Bottom of the lowest band, from local energies, in an orthorhombic lattice with space group Pcca

A particle in the infinite continuum has H = −∇² + V, where

V = −C₁ − C₂ + C₃
C₁ = cos y
C₂ = cos x sin y sin z
C₃ = sin 2x sin y cos z

The coordinates are the phases bᵢ·r of the cell's reciprocal basis, so ∇² = ∂x² + 1.5∂y² + 2∂z², with energies in units of ħ²b₁²/2m. Reciprocal vectors G = (h, j, l) have integer entries, and |G|² = h² + 1.5j² + 2l². Bound the least energy E₀, which is measured from V's mean.

Bounds are rounded outwards (lower ones down, upper ones up). Percentages come from the printed numbers.

Term by term V ≥ −(1×1 + 1×1 + 1×1) = −3, and subdividing the cell proves V ≥ v = −1.61. To improve on E₀ ≥ −1.61, write H = (∇ + ∇S)†·(∇ + ∇S) + ε, with S real and periodic. Here ε = V + ∇²S − |∇S|² is the local energy of exp(−S). The first term is nonnegative and annihilates exp(−S), so min ε ≤ E₀ ≤ max ε (Barta).

Build S from C₁, C₂ and C₃. Each symmetrized wave C below has −∇²C = tC, so its coefficient in ∇Cᵢ·∇Cⱼ is that in CᵢCⱼ times (tᵢ + tⱼ − t)/2.

wave | t | size at most
C₁ | 1.5 | 1
C₂ | 4.5 | 1
C₃ | 7.5 | 1
C₄ = cos 2x | 4 | 1
C₅ = cos 2y | 6 | 1
C₆ = cos 2z | 8 | 1
C₇ = cos x sin 2y sin z | 9 | 1
C₈ = sin x sin 2z | 9 | 1
C₉ = cos 2x cos 2y | 10 | 1
C₁₀ = sin 2x sin 2y cos z | 12 | 1
C₁₁ = cos 2x cos 2z | 12 | 1
C₁₂ = cos 2y cos 2z | 14 | 1
C₁₃ = sin x cos 2y sin 2z | 15 | 1
C₁₄ = cos 4x | 16 | 1
C₁₅ = sin 3x sin 2z | 17 | 1
C₁₆ = cos 2x cos 2y cos 2z | 18 | 1
C₁₇ = cos 4x cos 2y | 22 | 1
C₁₈ = sin 3x cos 2y sin 2z | 23 | 1
C₁₉ = cos 4x cos 2z | 24 | 1
C₂₀ = cos 4x cos 2y cos 2z | 30 | 1

C₁² = 1/2 + (1/2) C₅, so |∇C₁|² = 3/4 − (3/4) C₅
C₁C₂ = (1/2) C₇, so ∇C₁·∇C₂ = −(3/4) C₇
C₁C₃ = (1/2) C₁₀, so ∇C₁·∇C₃ = −(3/4) C₁₀
C₂² = 1/8 + (1/8) C₄ − (1/8) C₅ − (1/8) C₆ − (1/8) C₉ − (1/8) C₁₁ + (1/8) C₁₂ + (1/8) C₁₆, so |∇C₂|² = 9/16 + (5/16) C₄ − (3/16) C₅ − (1/16) C₆ + (1/16) C₉ + (3/16) C₁₁ − (5/16) C₁₂ − (9/16) C₁₆
C₂C₃ = (1/8) C₈ − (1/8) C₁₃ + (1/8) C₁₅ − (1/8) C₁₈, so ∇C₂·∇C₃ = (3/16) C₈ + (3/16) C₁₃ − (5/16) C₁₅ + (11/16) C₁₈
C₃² = 1/8 − (1/8) C₅ + (1/8) C₆ − (1/8) C₁₂ − (1/8) C₁₄ + (1/8) C₁₇ − (1/8) C₁₉ + (1/8) C₂₀, so |∇C₃|² = 15/16 − (9/16) C₅ + (7/16) C₆ − (1/16) C₁₂ + (1/16) C₁₄ − (7/16) C₁₇ + (9/16) C₁₉ − (15/16) C₂₀

For S = s₁C₁ + s₂C₂ + s₃C₃, ε has mean −0.75 s₁² − 0.5625 s₂² − 0.9375 s₃², and its terms include C₁ times −1 − 1.5 s₁, C₂ times −1 − 4.5 s₂ and C₃ times 1 − 7.5 s₃.

The coefficients −2/3, −2/9 and 2/15 would make ∇²S cancel V. Tuned for a term-by-term estimate, S = −0.33 C₁ − 0.22 C₂ + 0.13 C₃ gives
ε = −0.12474375 − 0.505 C₁ − 0.01 C₂ + 0.025 C₃ − 0.015125 C₄ + 0.10025625 C₅ − 0.00436875 C₆ + 0.1089 C₇ + 0.010725 C₈ − 0.003025 C₉ − 0.06435 C₁₀ − 0.009075 C₁₁ + 0.01618125 C₁₂ + 0.010725 C₁₃ − 0.00105625 C₁₄ − 0.017875 C₁₅ + 0.027225 C₁₆ + 0.00739375 C₁₇ + 0.039325 C₁₈ − 0.00950625 C₁₉ + 0.01584375 C₂₀.
The waves add up to at most 1.0010 in size, so E₀ ≥ −1.126.

Tuned for the true minimum, S = −0.4 C₁ − 0.19 C₂ + 0.12 C₃ gives
ε = −0.15380625 − 0.4 C₁ − 0.145 C₂ + 0.1 C₃ − 0.01128125 C₄ + 0.13486875 C₅ − 0.00404375 C₆ + 0.114 C₇ + 0.00855 C₈ − 0.00225625 C₉ − 0.072 C₁₀ − 0.00676875 C₁₁ + 0.01218125 C₁₂ + 0.00855 C₁₃ − 0.0009 C₁₄ − 0.01425 C₁₅ + 0.02030625 C₁₆ + 0.0063 C₁₇ + 0.03135 C₁₈ − 0.0081 C₁₉ + 0.0135 C₂₀.
At (0, 0, π/2), ε ≈ −0.454, and subdivision proves −0.481 ≤ ε ≤ 0.43 everywhere.

Since min ε is concave in S, it can be maximized numerically, and then proved by subdivision. The listed waves join S in order of their terms' sizes in the last ε above. The shortfall is measured from the upper end of −0.32385 ≤ E₀ ≤ −0.32384, which Ritz's method and a Schur complement give in 481 fully symmetric functions (the ground state is positive, so it has that symmetry).

waves in S | rounded coefficients of C₁, C₂, C₃ | E₀ ≥ | relative shortfall | time
C₁, C₂ and C₃ | −0.40, −0.19, 0.12 | −0.481 | 49% | 0.2 s
+ C₅, C₇ | −0.52, −0.20, 0.13 | −0.418 | 29% | 0.4 s
+ C₁₀, C₁₆, C₁₈ | −0.53, −0.20, 0.13 | −0.391 | 21% | 1.8 s
+ C₄, C₈, C₁₂, C₁₅, C₂₀ | −0.53, −0.21, 0.13 | −0.370 | 14% | 0.6 s
+ C₆, C₉, C₁₁, C₁₃, C₁₄, C₁₇, C₁₉ | −0.54, −0.21, 0.13 | −0.358 | 11% | 0.6 s
+ 20 more from the previous row's ε | −0.59, −0.22, 0.13 | −0.3296 | 1.8% | 1.4 s

Add one wave to C₁, C₂ and C₃ and optimize again, for six of the 17 others. C₅ with a rounded coefficient of 0.017 gives E₀ ≥ −0.436 (removing 29% of the shortfall) and C₁₆ with 0.0017 gives −0.466 (9.5%). C₇, C₁₀, C₁₅ and C₁₈ each remove little or nothing.

Second-order perturbation theory gives −1²×(1/2)/1.5 − 1²×(1/8)/4.5 − 1²×(1/8)/7.5 ≈ −0.3778, which is provably too low, by about 17% of |E₀|.